Order of two Bloch levels at Γ in a simple cubic lattice with space group Pm3̄n

A particle in the infinite continuum has H = −∇² + V, with

V = −1.5 C₁
C₁ = cos 2x cos y − cos 2x cos z + cyclic

Lengths are in units of a/2π and energies of (2πħ/a)²/2m, for a cube of side a. Reciprocal vectors G = (h, j, l) have integer entries, and |G|² = h² + j² + l².

At Bloch vector k = (0, 0, 0), sector A is even under (x, y, z) → (x, y, −z), and odd under (−x, y, z) and (x + π, −z + π, −y + π). Sector B is even under (−x, y, z), and odd under (−y + π, −x + π, z + π) and (x + π, −z + π, −y + π). Bound their lowest levels, E_A and E_B, and Δ = E_B − E_A. “+ cyclic” adds the two images, under x → y → z → x, of all the terms before it in its sum.

Bounds are rounded outwards (lower ones down, upper ones up). Percentages and bounds on Δ come from the printed numbers.

Term by term V ≥ −(1.5×6) = −9, and subdividing the cell proves V ≥ v = −6.01.

Sector A has symmetrized waves of kinetic energy 1, 2, 3, …, of which 15 are needed.

function | kinetic energy t | mean square
f₁ = sin x | 1 | 1/2
f₂ = sin x cos y − sin x cos z | 2 | 1/2
f₃ = sin x cos y cos z | 3 | 1/8
f₄ = sin 2x cos y + sin 2x cos z | 5 | 1/2
f₅ = sin x cos 2y + sin x cos 2z | 5 | 1/2
f₆ = sin x cos 2y cos z − sin x cos y cos 2z | 6 | 1/4
f₇ = sin 2x cos 2y − sin 2x cos 2z | 8 | 1/2
f₈ = sin 3x | 9 | 1/2
f₉ = sin 2x cos 2y cos z + sin 2x cos y cos 2z | 9 | 1/4
f₁₀ = sin x cos 2y cos 2z | 9 | 1/8
f₁₁ = sin 3x cos y − sin 3x cos z | 10 | 1/2
f₁₂ = sin 3x cos y cos z | 11 | 1/8
f₁₃ = sin x cos 3y cos z + sin x cos y cos 3z | 11 | 1/4
f₁₄ = sin 3x cos 2y + sin 3x cos 2z | 13 | 1/2
f₁₅ = sin 2x cos 3y + sin 2x cos 3z | 13 | 1/2

C₁f₁ = −(1/2) f₂ + f₆ − (1/2) f₇ + (1/2) f₁₁
Vf₁ = 0.75 f₂ − 1.5 f₆ + 0.75 f₇ − 0.75 f₁₁
C₁f₂ = −(1/2) f₁ + 2 f₃ − (1/4) f₄ − (3/4) f₅ + (1/2) f₈ + (1/2) f₉ − f₁₀ − f₁₂ + (1/2) f₁₃ + (1/4) f₁₄ − (1/4) f₁₅
Vf₂ = 0.75 f₁ − 3 f₃ + 0.375 f₄ + 1.125 f₅ − 0.75 f₈ − 0.75 f₉ + 1.5 f₁₀ + 1.5 f₁₂ − 0.75 f₁₃ − 0.375 f₁₄ + 0.375 f₁₅

So f₁ has energy θ = 1, and squared couplings (after normalization) w₂ = 0.75² = 0.5625, w₆ = 1.5²/2 = 1.125, w₇ = 0.75² = 0.5625 and w₁₁ = 0.75² = 0.5625. Orthogonal to f₁ and f₂, H ≥ t + v ≥ 3 − 6.01 = −3.01. So E = −3.52 is a lower bound if the Schur complement of H − E on f₁ and f₂ is nonnegative. Each other function lowers that by at most the product of its couplings over t + v − E, which leaves 1/2 × [[a, b], [b, c]], with
a = 4.52 − 1.125/3.51 − 0.5625/5.51 − 0.5625/7.51 ≥ 4.022
c = 5.52 − 2.25/0.51 − 1.40625/2.51 − 1.40625/6.51 − 0.84375/8.51 − 0.28125/10.51 ≥ 0.206
b = 0.75
As a > 0 and ac ≥ b², E_A ≥ −3.52. From above, f₁ + u f₂ has energy (1 + 1.5 u + 2 u²)/(1 + u²), and u = −0.54 gives E_A ≤ 0.60.

Sector B starts at t = 1, 3, 5, …, of which 14 are needed.

function | t | mean square
g₁ = cos x + cos y + cos z | 1 | 3/2
g₂ = cos x cos y cos z | 3 | 1/8
g₃ = cos 2x cos 2y cos z + cyclic | 9 | 3/8
g₄ = cos 3x cos y − cos 3x cos z + cyclic | 10 | 3/2
g₅ = cos 3x cos y cos z + cyclic | 11 | 3/8
g₆ = cos 3x cos 2y + cos 3x cos 2z + cyclic | 13 | 3/2
g₇ = cos 4x cos y + cos 4x cos z + cyclic | 17 | 3/2
g₈ = cos 3x cos 2y cos 2z + cyclic | 17 | 3/8
g₉ = cos 3x cos 3y cos z + cyclic | 19 | 3/8
g₁₀ = cos 4x cos 2y cos z + cos 4x cos y cos 2z + cyclic | 21 | 3/4
g₁₁ = cos 5x + cos 5y + cos 5z | 25 | 3/2
g₁₂ = cos 4x cos 3y + cos 4x cos 3z + cyclic | 25 | 3/2
g₁₃ = cos 5x cos y cos z + cyclic | 27 | 3/8
g₁₄ = cos 5x cos 2y + cos 5x cos 2z + cyclic | 29 | 3/2

C₁g₁ = (1/2) g₄
Vg₁ = −0.75 g₄
C₁g₄ = (1/2) g₁ − 3 g₂ + g₃ + g₅ − (3/4) g₆ − (1/4) g₇ − g₈ + g₉ + (1/2) g₁₀ + (1/2) g₁₁ − (1/4) g₁₂ − g₁₃ + (1/4) g₁₄
Vg₄ = −0.75 g₁ + 4.5 g₂ − 1.5 g₃ − 1.5 g₅ + 1.125 g₆ + 0.375 g₇ + 1.5 g₈ − 1.5 g₉ − 0.75 g₁₀ − 0.75 g₁₁ + 0.375 g₁₂ + 1.5 g₁₃ − 0.375 g₁₄

Here θ = 1, and w₄ = 0.75² = 0.5625. Keeping g₁ and g₄, with E = −3.15 below 3 − 6.01:
a = 4.15
c = 13.15 − 1.6875/0.14 − 0.5625/6.14 − 0.5625/8.14 − 1.265625/10.14 − 0.703125/14.14 − 0.5625/16.14 − 0.28125/18.14 − 0.703125/22.14 − 0.5625/24.14 − 0.140625/26.14 ≥ 0.65
b = −0.75
As a > 0 and ac ≥ b², E_B ≥ −3.15. From above, g₁ + u g₄ has energy (1 − 1.5 u + 10 u²)/(1 + u²), and u = 0.083 gives E_B ≤ 0.94.

So far −3.75 ≤ Δ ≤ 4.46, which leaves the order open. Now let P project on a sector's n functions of least kinetic energy, listed above or not. Ritz's upper bound ignores the rest. Schur's lower bound keeps the couplings to them, but lowers V to −6.01 among them. Aronszajn's lowers W = V + 6.01 ≥ 0 to WP(PWP)⁻¹PW, and also bounds the second level, which Temple's inequality needs.

sector | n | Ritz (upper) | Schur | Aronszajn | Temple | (upper − best lower)/splitting | time
A | 1 | 1.00 | −4.13 | −4.03 | no bound | 398% | 4 ms
A | 3 | 0.33 | −1.72 | −1.42 | no bound | 138% | 4 ms
A | 7 | −0.07 | −0.60 | −0.51 | −2.17 | 35% | 5 ms
A | 16 | −0.295 | −0.362 | −0.354 | −0.698 | 4.7% | 5 ms
A | 37 | −0.3353 | −0.3375 | −0.3374 | −0.3638 | 0.17% | 9 ms
A | 83 | −0.3370572 | −0.3370639 | −0.3370638 | −0.3372342 | 0.00052% | 19 ms
B | 1 | 1.00 | −3.02 | −3.02 | no bound | 318% | 4 ms
B | 3 | 1.00 | 0.76 | 0.79 | 0.54 | 17% | 5 ms
B | 7 | 0.9308 | 0.9265 | 0.9269 | 0.9078 | 0.31% | 4 ms
B | 16 | 0.92851 | 0.92813 | 0.92813 | 0.92416 | 0.030% | 6 ms
B | 37 | 0.9282070 | 0.9282058 | 0.9282058 | 0.9281807 | 9.5×10⁻⁵% | 8 ms

Hence 1.2652630 ≤ Δ ≤ 1.2652708, and A is lower. Among all the levels at this k (uncertified), E_A is shared by bands 4 to 6 and E_B is band 7.

First-order perturbation theory gives Δ = 0, missing the splitting. Second order gives 1 − 0.5625/1 − 1.125/5 − 0.5625/7 − 0.5625/9 ≈ 0.0696 for A, which is provably too high, by about 32% of |Δ|. For B it gives 1 − 0.5625/9 ≈ 0.9375, which is provably too high, by about 0.73% of |Δ|.

Against E_B ≈ 0.92821, at n = 7 the Ritz value, 0.93080, is 0.00259 too high and the Schur bound, 0.92658, is 0.00163 too low. The omitted part of the state has mean kinetic energy 16 and mean potential −1.2 (uncertified), where the bound assumes −6.01. Giving every omitted function the least of their kinetic energies, 13, makes the Schur bound 0.92376, which multiplies its error by 2.7. Using the floor −9 instead makes the Schur bound 0.92348, which multiplies its error by 2.9.